Five strictly correlated electrons in a dome-shaped cloud with a dome-shaped core

In continuous three-dimensional space, five electrons have a density ρ that is the sum of a part ∝ (1 − r²/4) for r < 2, holding 1, and a part ∝ (1 − r²/36) for r < 6, holding 4. Pairs at distance d repel with w = exp(−d/2)/d. V is the least mean repulsion of any plan, a joint distribution of the 5 positions with density ρ.

Bounds on V are rounded outwards (lower ones down, upper ones up), and percentages come from the printed numbers unless stated otherwise.

A first bound uses only ∫r²ρ = 1·(12/7) + 4·(108/7) = 444/7. As Σ_{i<j} d² = 5Σ|r_i|² − |Σr_i|², the mean d² of the 10 pairs is at most (1/2)·(444/7) ≈ 31.7, and since w is falling and convex in d², V is at least 10 times w at that d²: V ≥ 0.106.

Upper bounds. The mean number N(r) within r is 1, 2, … at r = 1.63, 2.93, 3.86, 4.67. Cut ρ into 2000 thin shells of equal weight, deal them into 400 equally likely configurations, optimize each one's angles and rotate it at random. Placing electrons at N(r) = t, 1 + t, 2 + t, … for 0 < t < 1 gives V ≤ 0.21979, the zigzag t, 2 − t, 2 + t, 4 − t, 4 + t gives 0.20318, and annealing the deal gives 0.20264 (9 s).

Lower bounds. Suppose w ≥ g = u(r) + u(r′) + Σ_{l≤L} K_l(r, r′) P_l(cos θ) at all radii and mutual angles θ, where each kernel K_l is positive semidefinite. Summed over all pairs and self-pairs, its term is a sum of squared multipole moments, which average at least those of ρ (zero for l > 0). So V ≥ 4∫ρu + ½∬ρρK₀ − ½Σ∫ρK_l(r, r). A semidefinite program finds g in 16 radial splines, and interval arithmetic checks it everywhere, lowering it slightly where needed. Gaps to the best plan are relative to its repulsion:
L | unknowns | V ≥ | gap | time | g at r = r′ = 3.4
0 | 136 | 0.12095 | 40% | 5 s | 0.00491
1 | 272 | 0.20054 | 1.0% | 7 s | 0.01762 + 0.01991 cos θ
2 | 408 | 0.20229 | 0.17% | 7 s | 0.02072 + 0.02288 cos θ + 0.00579 P₂
3 | 544 | 0.20230 | 0.17% | 7 s | 0.02056 + 0.02272 cos θ + 0.00555 P₂ + 0.00004 P₃
4 | 680 | no gain | 0.17% | 8 s | 0.02057 + 0.02273 cos θ + 0.00556 P₂ + 0.00004 P₃
Terms of g under 0.000005 in size are left out.

So 0.20230 ≤ V ≤ 0.20264. What follows is uncertified. In the best plan, multipole fluctuations account for 3% of the unrounded gap (l = 1), 3% (l = 2) and 3% (l = 3). The rest is any other l, w − g on the plan's pairs, and discretization.

The bound's derivative approximates the Kantorovich potential v = δV/δρ; a trap −v would balance the repulsion. The last three columns are averages over the best plan, for an electron at r and for the count within r:
r | N(r) | ρ | v − v(5.5) | outward force | distance to nearest neighbour | count's variance
0.85 | 0.20 | 0.072 | 0.228 | 0.053 | 3.3 | 0.16
1.3 | 0.61 | 0.054 | 0.200 | 0.067 | 3.2 | 0.24
1.7 | 1.09 | 0.031 | 0.172 | 0.072 | 3.2 | 0.08
2.4 | 1.58 | 0.0093 | 0.123 | 0.066 | 3.3 | 0.24
3 | 2.06 | 0.0083 | 0.0864 | 0.055 | 3.6 | 0.16
3.4 | 2.47 | 0.0075 | 0.0658 | 0.048 | 4.0 | 0.27
3.8 | 2.93 | 0.0066 | 0.0481 | 0.041 | 3.9 | 0.09
4.2 | 3.42 | 0.0056 | 0.0332 | 0.034 | 4.4 | 0.25
4.6 | 3.92 | 0.0046 | 0.0207 | 0.029 | 4.6 | 0.19
5 | 4.38 | 0.0034 | 0.0104 | 0.023 | 4.8 | 0.23
5.5 | 4.82 | 0.0018 | 0 | 0.018 | 5.3 | 0.15

How closely the rounded series for g follow w at r = r′ = 3.4:
θ | w | L = 1 | L = 2 | L = 4
15° | 0.72287 | 0.03685 | 0.04803 | 0.04756
30° | 0.23568 | 0.03486 | 0.04415 | 0.04374
45° | 0.10461 | 0.03170 | 0.03835 | 0.03803
60° | 0.05373 | 0.02758 | 0.03144 | 0.03122
75° | 0.03049 | 0.02277 | 0.02433 | 0.02422
90° | 0.01879 | 0.01762 | 0.01783 | 0.01779
105° | 0.01249 | 0.01247 | 0.01249 | 0.01248
120° | 0.00894 | 0.00767 | 0.00856 | 0.00853
150° | 0.00571 | 0.00038 | 0.00452 | 0.00435
180° | 0.00491 | −0.00229 | 0.00363 | 0.00336

Each program's dual is a relaxed pair distribution. In any plan 5 + 2⟨Σ_{i<j} P_l(cos θ)⟩ is a mean square, but these distributions need to keep it nonnegative only for l ≤ L:
l | L = 1 | L = 2 | L = 4 | plan
1 | 0.5 | 0.1 | 0.1 | 0.1
2 | −2.2 | 0.5 | 0.5 | 0.5
3 | 9 | 6 | 6 | 6
4 | 9 | 9 | 9 | 8
5 | 1.1 | 1.4 | 1.4 | 4
6 | 4 | 6 | 5 | 3

Some of the plan's configurations, as radii and angles from the outermost, with their repulsion before rounding:
4.8 at 0°, 3.9 at 124°, 3.8 at 117°, 2.8 at 99°, 0.67 at 57°: repulsion 0.198
5.0 at 0°, 4.5 at 151°, 2.9 at 99°, 2.8 at 98°, 0.99 at 71°: repulsion 0.203
4.8 at 0°, 4.8 at 154°, 3.2 at 101°, 2.2 at 93°, 1.2 at 80°: repulsion 0.205
5.4 at 0°, 4.1 at 144°, 3.6 at 110°, 1.9 at 85°, 1.4 at 75°: repulsion 0.203
5.1 at 0°, 4.5 at 151°, 3.5 at 105°, 1.7 at 85°, 1.5 at 82°: repulsion 0.204